Handy–Bessis bounds for a superconducting island with Josephson energy −cos 2φ − 25 cos 3φ

A superconducting island has H = 4n² + V in units of its charging energy e²/2C, with V = −cos 2φ − 25 cos 3φ. The phase φ has period 2π, and n = −i d/dφ counts Cooper pairs, with no cut-off. V has a local minimum of −26.0 at φ = 0; local minima of −24.5 at φ ≈ ±2.10; a local maximum of 24.0 at φ = π; local maxima of 25.5 at φ ≈ ±1.05. Bound the lowest level, E₀.

Bounds, including derived ones, are rounded outwards (lower ones down, upper ones up). Widths come from the printed numbers.

The lowest state has no node, so cₜ = ∫ψ cos tφ dφ are the moments of a positive measure. For a test function h, (H − E)h = R with
  R = −4h″ + (−cos 2φ − 25 cos 3φ − E)h.
At E = E₀, ∫Rψ dφ = 0. Taking h = cos tφ gives
  −12.5cₜ₊₃ − 0.5cₜ₊₂ + [4t² − E]cₜ − 0.5cₜ₋₂ − 12.5cₜ₋₃ = 0
With c₀ = 1, in terms of E, c₁ and c₂,
  c₃ = −0.04E − 0.04c₂
  c₄ = (E + 175c₁ − 50Ec₁ − 624c₂)/625
  c₅ = (−625 − E − 15800c₁ + 50Ec₁ + 20624c₂ − 1250Ec₂)/15625
  c₆ = (−390000 − 44999E + 1250E² + 175c₁ − 50Ec₁ − 65624c₂ + 2500Ec₂)/390625
  c₇ = (390000 + 124999E − 2500E² + 4234200c₁ − 4218700Ec₁ + 62500E²c₁ − 50245001c₂ + 777500Ec₂)/9765625

Their Toeplitz matrix must be positive. Where that fails, some h has R > 0, which the integral above forbids at E₀. At E = −8.4,
  h = 575 + 113 cos φ + 80 cos 2φ + 330 cos 3φ + 20 cos 4φ + 10 cos 5φ + 30 cos 6φ + cos 7φ
  h″ = −113 cos φ − 320 cos 2φ − 2970 cos 3φ − 320 cos 4φ − 250 cos 5φ − 1080 cos 6φ − 49 cos 7φ
  R = 665 − 70.3 cos φ − 170.5 cos 2φ − 159.5 cos 3φ − 32 cos 4φ − 81.5 cos 5φ + 437 cos 6φ − 50.6 cos 7φ − 140 cos 8φ − 375.5 cos 9φ − 12.5 cos 10φ
R is positive, with minimum 3.1 at φ ≈ ±0.652. As h > 0 too, the local energy E + R/h exceeds E, and E₀ > −8.4 (Barta).
At E = −6.7,
  h = −1990 − 580 cos φ − 400 cos 2φ − 1200 cos 3φ − 100 cos 4φ − 50 cos 5φ − 100 cos 6φ − cos 7φ
  h″ = 580 cos φ + 1600 cos 2φ + 10800 cos 3φ + 1600 cos 4φ + 1250 cos 5φ + 3600 cos 6φ + 49 cos 7φ
  R = 1867 + 934 cos φ + 835 cos 2φ + 75 cos 3φ + 442.5 cos 4φ + 265.5 cos 5φ − 20 cos 6φ + 1072.3 cos 7φ + 675 cos 8φ + 1250.5 cos 9φ + 12.5 cos 10φ
R is positive, with minimum 35 at φ ≈ ±2.37. Here h < 0, so the local energy E + R/h is below E, and E₀ < −6.7.
The table has the best bounds found as more moments are used, each with an exactly checked h. Diagonalization guides the search for E. The interval's width is relative to the first excitation energy, E₁ − E₀ ≈ 1.46.

moments up to | largest parity block | E₀ | width | seconds
harmonic 4 | 3 | [−25.20, 25.00] | 34 | 0.03
harmonic 6 | 4 | [−13.03, 0.01] | 8.9 | 0.03
harmonic 8 | 5 | [−12.84, 0.01] | 8.8 | 0.03
harmonic 10 | 6 | [−8.16, −6.98] | 0.81 | 0.04
harmonic 12 | 7 | [−7.66, −7.53] | 0.089 | 0.05
harmonic 14 | 8 | [−7.612, −7.579] | 0.023 | 0.06
harmonic 16 | 9 | [−7.5959, −7.5946] | 8.9×10⁻⁴ | 0.08
harmonic 20 | 11 | [−7.5952578, −7.5952486] | 6.3×10⁻⁶ | 0.1
harmonic 24 | 13 | [−7.59525319, −7.59525317] | 1.4×10⁻⁸ | 0.2

Perturbation theory about the free island multiplies its lowest state by 1 + h₁ + h₂ + …, with
  h₁ = (9 cos 2φ + 100 cos 3φ)/144
  h₂ = (46800 cos φ + 81 cos 4φ + 1872 cos 5φ + 10000 cos 6φ)/165888
Its energy term vanishes at order 3. Its partial sums, of the terms as rounded, compare with the best bounds on E₀ as follows.

order | energy term | sum | (sum − nearer bound)/(E₁ − E₀)
0 and 1 | 0 | 0 | 5.2
2 | −2509/288 ≈ −8.712 | −8.712 | −0.76
4 | ≈ 1.690 | −7.022 | 0.39
5 | ≈ −0.022 | −7.044 | 0.38
6 | ≈ −0.823 | −7.867 | −0.19

Let E* be the lowest level for V = −0.5 cos 2φ − 25 cos 3φ. With test functions h,
  R = −4h″ + (−0.5 cos 2φ − 25 cos 3φ − E)h
  −12.5cₜ₊₃ − 0.25cₜ₊₂ + [4t² − E]cₜ − 0.25cₜ₋₂ − 12.5cₜ₋₃ = 0
  c₃ = −0.04E − 0.02c₂
  c₄ = (2E + 750c₁ − 200Ec₁ − 2499c₂)/2500
  c₅ = (−2500 − 2E − 125750c₁ + 200Ec₁ + 162499c₂ − 10000Ec₂)/125000
At E = −8.2,
  h = 4070 + 1100 cos φ + 700 cos 2φ + 2300 cos 3φ + 200 cos 4φ + 100 cos 5φ + 200 cos 6φ + cos 7φ
  h″ = −1100 cos φ − 2800 cos 2φ − 20700 cos 3φ − 3200 cos 4φ − 2500 cos 5φ − 7200 cos 6φ − 49 cos 7φ
  R = 4449 + 1320 cos φ − 145 cos 2φ − 2890 cos 3φ + 452.5 cos 4φ + 1494.75 cos 5φ + 1640 cos 6φ − 2320.8 cos 7φ − 1300 cos 8φ − 2500.25 cos 9φ − 12.5 cos 10φ
R is positive, with minimum 190 at φ = 0. Also h > 0, so E* > −8.2.
At E = −6.7,
  h = −3970 − 600 cos φ − 400 cos 2φ − 2400 cos 3φ − 100 cos 4φ − 50 cos 5φ − 200 cos 6φ − cos 7φ
  h″ = 600 cos φ + 1600 cos 2φ + 21600 cos 3φ + 1600 cos 4φ + 1250 cos 5φ + 7200 cos 6φ + 49 cos 7φ
  R = 3501 + 580 cos φ + 1055 cos 2φ − 567.5 cos 3φ + 592.5 cos 4φ + 265.25 cos 5φ − 115 cos 6φ + 1059.8 cos 7φ + 675 cos 8φ + 2500.25 cos 9φ + 12.5 cos 10φ
R is positive, with minimum 330 at φ ≈ ±2.39. Here h < 0, so the local energy E + R/h is below E, and E* < −6.7.
Moments up to harmonic 24 put E* in [−7.43186894, −7.43186892], and E* − E₀ in [0.16338423, 0.16338427].